Magnetization steps of spins 1 on a triangulated polyhedron with 16 vertices

All 16 sites have spin s = 1. H = Σ J Sᵢ·Sⱼ over 42 bonds:
J = 1 on the path 1–2–…–16, 1–3, 1–5, 1–6, 2–4, 2–5, 3–6, 3–14, 3–15, 4–8, 4–14, 5–7, 5–8, 6–15, 7–9, 7–11, 7–15, 8–13, 8–14, 9–11, 9–13, 10–12, 10–13, 11–15, 11–16, 12–16, 13–16, 14–16
Bound the lowest energy E(S) of each total spin. With M the total Sᶻ, which M are provably the ground state's in H − hM?

Bounds on E(S) are rounded outwards (lower ones down, upper ones up). Gaps, steps and percentages come from the printed numbers.

The polarized state has E(16) = 42×1 = 42. A magnon Σ uᵢS⁻ᵢ lowers this by ε if εuᵢ = Σⱼ J sⱼ(uᵢ − uⱼ). Here Σⱼ J sⱼ is 4 on {1,2,10,12}, 6 on {3,5,7,8,11,13,14,15} and 5 on {4,6,9,16}, which leads to ε(ε − 6)²(ε − 8)²(ε² − 10ε + 22)(ε³ − 14ε² + 54ε − 44)(ε³ − 16ε² + 80ε − 126)² = 0. The largest ε is 8 (2-fold). With each spin split into 2s spins 1/2, magnons are bosons whose hard cores and SᶻSᶻ repulsion (J > 0) only raise the energy, so E(16 − k) ≥ 42 − 8k, and ε is the saturation field. A mode with this ε has u = 1 on {7,14} and −1 on {8,15}, and 0 elsewhere.

For S = 8, split H − 4.5M into solvable pieces and their symmetry images, whose minima add up to a lower bound. S(A) sums the spins on the sites A. M′ is a piece's own M:
  0.25 S(1,2,3)² − M′ is least at spin 1: 0.25×2 − 1×1 = −0.5; likewise S(1,2,5)², S(10,11,12)² and S(10,12,13)²
  0.25 S(1,3,6)² − M′ is least at spin 1: 0.25×2 − 1×1 = −0.5 [8 images]
  0.25 S(3,4,14)² − 0.5M′ is least at spin 0: 0.25×0 − 0.5×0 = 0 [8 images]
  0.25 S(3,14,15)² − 0.5M′ is least at spin 0: 0.25×0 − 0.5×0 = 0; likewise S(5,7,8)², S(7,11,15)² and S(8,13,14)²
  0.25 S(4,8,14)² − 1.25M′ is least at spin 2: 0.25×6 − 1.25×2 = −1; likewise S(6,7,15)², S(7,8,9)² and S(14,15,16)²
Bonds in several pieces get their full J: 2×0.5 = 1 on 1–2, 1–3, 1–6, 3–4, 3–14, 4–8, 7–8 (and bonds equivalent by symmetry). The pieces' fields total 4×1 = 4 on 1, 2, 10, 12; 3×1 + 3×0.5 = 4.5 on 3, 5, 11, 13; 1.25 + 2×1 + 2×0.5 = 4.25 on 4, 6, 9, 16; 2×1.25 + 4×0.5 = 4.5 on 7, 8, 14, 15. The field missing on single spins costs at most 4×0.5×1 + 4×0.25×1 = 3. Subtract the squares' s(s+1) terms, 42. The sum is −4×0.5 − 8×0.5 − 4×1 − 3 − 42 = −55, so at M = S, E(S) ≥ −55 + 4.5S.

A moment bound minimizes ⟨H⟩ requiring only ⟨O†O⟩ ≥ 0 for spin polynomials O of a given degree, and that S² acts as S(S+1) in the moments used. From degree 2 it also uses two facts about a sector's lowest state: ⟨[H, Sᵢ·Sⱼ×Sₖ]⟩ = 0, and ⟨[O, [H, O]]⟩ ≥ 0 for O = Σ c Sᵢ·Sⱼ. At S = 8 the sizes are 23 (<0.1 s) and 1031 (3 s) moments. Certified bounds on E(S), with the pieces retuned for each S:
S | multiplets | magnons ≥ | pieces ≥ | degree 1 ≥ | degree 2 ≥ | trial ≤
15 | 15 | 34.000 | 33.032 | 15.999 | 33.545 | 34.000
14 | 120 | 26.000 | 24.065 | 8.499 | 25.643 | 26.169
13 | 664 | 18.000 | 15.375 | 1.499 | 18.252 | 18.825
12 | 2820 | 10.000 | 6.786 | −5.001 | 11.365 | 12.017
11 | 9708 | 2.000 | −0.438 | −11.001 | 4.987 | 5.696
10 | 28,000 | −6.000 | −7.334 | −16.330 | −0.877 | −0.233
9 | 69,120 | −14.000 | −13.334 | −20.666 | −6.209 | −5.659
8 | 148,122 | −22.000 | −18.834 | −24.137 | −10.941 | −10.592
7 | 278,070 | −30.000 | −23.286 | −27.157 | −14.877 | −14.281
6 | 459,576 | −38.000 | −27.334 | −29.754 | −18.028 | −17.319
5 | 669,240 | −46.000 | −31.000 | −31.916 | −20.586 | −19.454
4 | 854,880 | −54.000 | −34.000 | −33.634 | −22.651 | −21.465
3 | 945,504 | −62.000 | −36.667 | −34.918 | −24.252 | −22.966
2 | 877,320 | −70.000 | −38.667 | −35.776 | −25.399 | −24.102
1 | 625,992 | −78.000 | −40.500 | −36.208 | −26.098 | −24.682
0 | 227,475 | −86.000 | −42.000 | −36.083 | −26.361 | −24.996

Relative to the spectrum's width, about 42 + 24.996 = 66.996, the worst gaps to the trial energies are 91% for magnons (at S = 0), 25% for pieces (at S = 0), 27% for degree 1 (at S = 15) and 2.1% for degree 2 (at S = 1).

M = S is lowest wherever its trial energy − hS is below the lower bound − hS′ of every other spin S′. That proves these steps below saturation:
  M = 8 between h = −10.592 + 14.877 = 4.285 and −6.209 + 10.592 = 4.383
This, at 1/2 of the full M, spans 1.2% of the saturation field. The table leaves M = 0, 1, 2, 3, 4, 5, 6, 7, 9, 10, 11, 12, 13, 14 and 15 undecided.